Casimir bounds for V₅ as a bow tie

Site 1 is V⁴⁺ (s = 1/2); sites 2, 3, 4, 5 are V³⁺ (s = 1). H = Σ J Sᵢ·Sⱼ over 6 bonds (model values, cm⁻¹):
J = 40 on 1–2, 1–3, 1–4, 1–5
J = 10 on 2–3, 4–5
Bound E₀, the lowest of its 162 energies, by splitting H into solvable pieces.

Bounds are rounded outwards (lower ones down, upper ones up). Gaps, the slack and its shares come from the printed numbers.

If H is a sum of pieces, E₀ is at least the sum of their lowest eigenvalues. S(A) sums the spins on the sites A, so S(A)² = Σ s(s+1) + 2Σ Sᵢ·Sⱼ. Two such spins of sizes a and b, coupled to c (written a ⊗ b → c), have S(A)·S(B) = [c(c+1) − a(a+1) − b(b+1)]/2. Images are under the 8 symmetries generated by (4 5), (2 3) and (2 4)(3 5).

Minimizing each bond, E₀ ≥ −4×40×(1/2)×(1 + 1) − 2×10×1×(1 + 1) = −200. That would need S₁·S(2,3,4,5) = −4×1 = −4, below its minimum −2.5.

A star is a site with some of its neighbours. A linear program shares the couplings among stars:
  35 S₁·S(2,3,4,5) ≥ −35×(1/2)×(4 + 1) = −87.5
  5 S₂·S(1,3) ≥ −5×1×(3/2 + 1) = −12.5; likewise S₃·S(1,2), S₄·S(1,5) and S₅·S(1,4)
Pairs in several pieces get their full J: 35 + 5 = 40 on 1–2; 2×5 = 10 on 2–3 (and pairs equivalent by symmetry). So E₀ ≥ −87.5 − 4×12.5 = −137.5. No weights do better: ⟨Sᵢ·Sⱼ⟩ = −0.625 on 1–2, 1–3, 1–4, 1–5; −1.875 on 2–3, 4–5 obeys all such inequalities at this energy. But it makes S(1,2,3)² = 4.75 + 2×(−2×0.625 − 1.875) = −1.5, below its minimum 0.75.

Adding triangles:
  30 S₁·S(2,3,4,5) ≥ −30×(1/2)×(4 + 1) = −75
  5 S(1,2,3)² ≥ 5×(1/2)×(3/2) = 3.75; likewise S(1,4,5)²
Pairs in several pieces get their full J: 30 + 10 = 40 on 1–2 (and pairs equivalent by symmetry). Subtract the squares' s(s+1) terms, 10×0.75 + 20×2 = 47.5. So E₀ ≥ −75 + 2×3.75 − 47.5 = −115.

S(A)², S(B)² and S(A)·S(B) commute, so mixed pieces are solvable too, bonded or not:
  40 S₁·S(2,3,4,5) + 3 S(2,3,4,5)² is least at 1/2 ⊗ 3 → 5/2: 40×(−2) + 3×12 = −44
  −6 S(2,3)·S(4,5) + 2 S(2,3)² + 2 S(4,5)² is least at 2 ⊗ 2 → 4: −6×4 + 2×6 + 2×6 = 0
Pairs in several pieces get their full J: 6 + 4 = 10 on 2–3; 6 − 6 = 0 on 2–4. Subtract the squares' s(s+1) terms, 20×2 = 40. So E₀ ≥ −44 − 40 = −84.

Any state's mean energy bounds E₀ from above. A collinear state with 2, 3, 4, 5 down frustrates 2–3, 4–5 and gives −4×20 + 2×10 = −60. In a coupled state Sᵢ acts as gᵢS(A) (projection theorem), with g = 1 at first. Joining A to B adds the energy K times the product S(A)·S(B), where K = Σ J gᵢgⱼ over the bonds between them:
  Align S(2,3,4,5) to 4: g = 1/4, inner bonds 2×10×1 = 20.
  S₁ with S(2,3,4,5), 1/2 ⊗ 4 → 7/2: product (15.75 − 0.75 − 20)/2 = −2.5, K = 4×40×(1/4) = 40, energy −100.
So E₀ ≤ 20 − 100 = −80, with S = 7/2.

method | certified E₀ | relative gap to −80.000
6 bonds | ≥ −200.000 | 150%
+ 15 stars | ≥ −137.500 | 72%
+ 2 triangles | ≥ −115.000 | 44%
2 pieces as above | ≥ −84.000 | 5.0%
SDP, ⟨O†O⟩ ≥ 0 for O linear in the spins (3 moments, <0.1 s) | ≥ −155.960 | 95%
SDP, O quadratic (13 moments, <0.1 s) | ≥ −83.792 | 4.7%
collinear | ≤ −60.000 | 25%
coupled | ≤ −80.000 | 0
diagonalization (blocks ≤ 12, <0.1 s) | −80.0001 to −79.9999 | <0.001%

Uncertified ⟨Sᵢ·Sⱼ⟩, averaged over images, in one of the degenerate ground states (coupled state in brackets): −0.375 (−0.625) on 1–2, −1.000 (1.000) on 2–3. The last split's slack, −80 + 84 = 4, divides among its pieces by how far their means in that state (from unrounded correlations) exceed their minima:
piece | mean | minimum | share with images
40 S₁·S(2,3,4,5) + 3 S(2,3,4,5)² | −42.0 | −44 | 50%
−6 S(2,3)·S(4,5) + 2 S(2,3)² + 2 S(4,5)² | 2.0 | 0 | 50%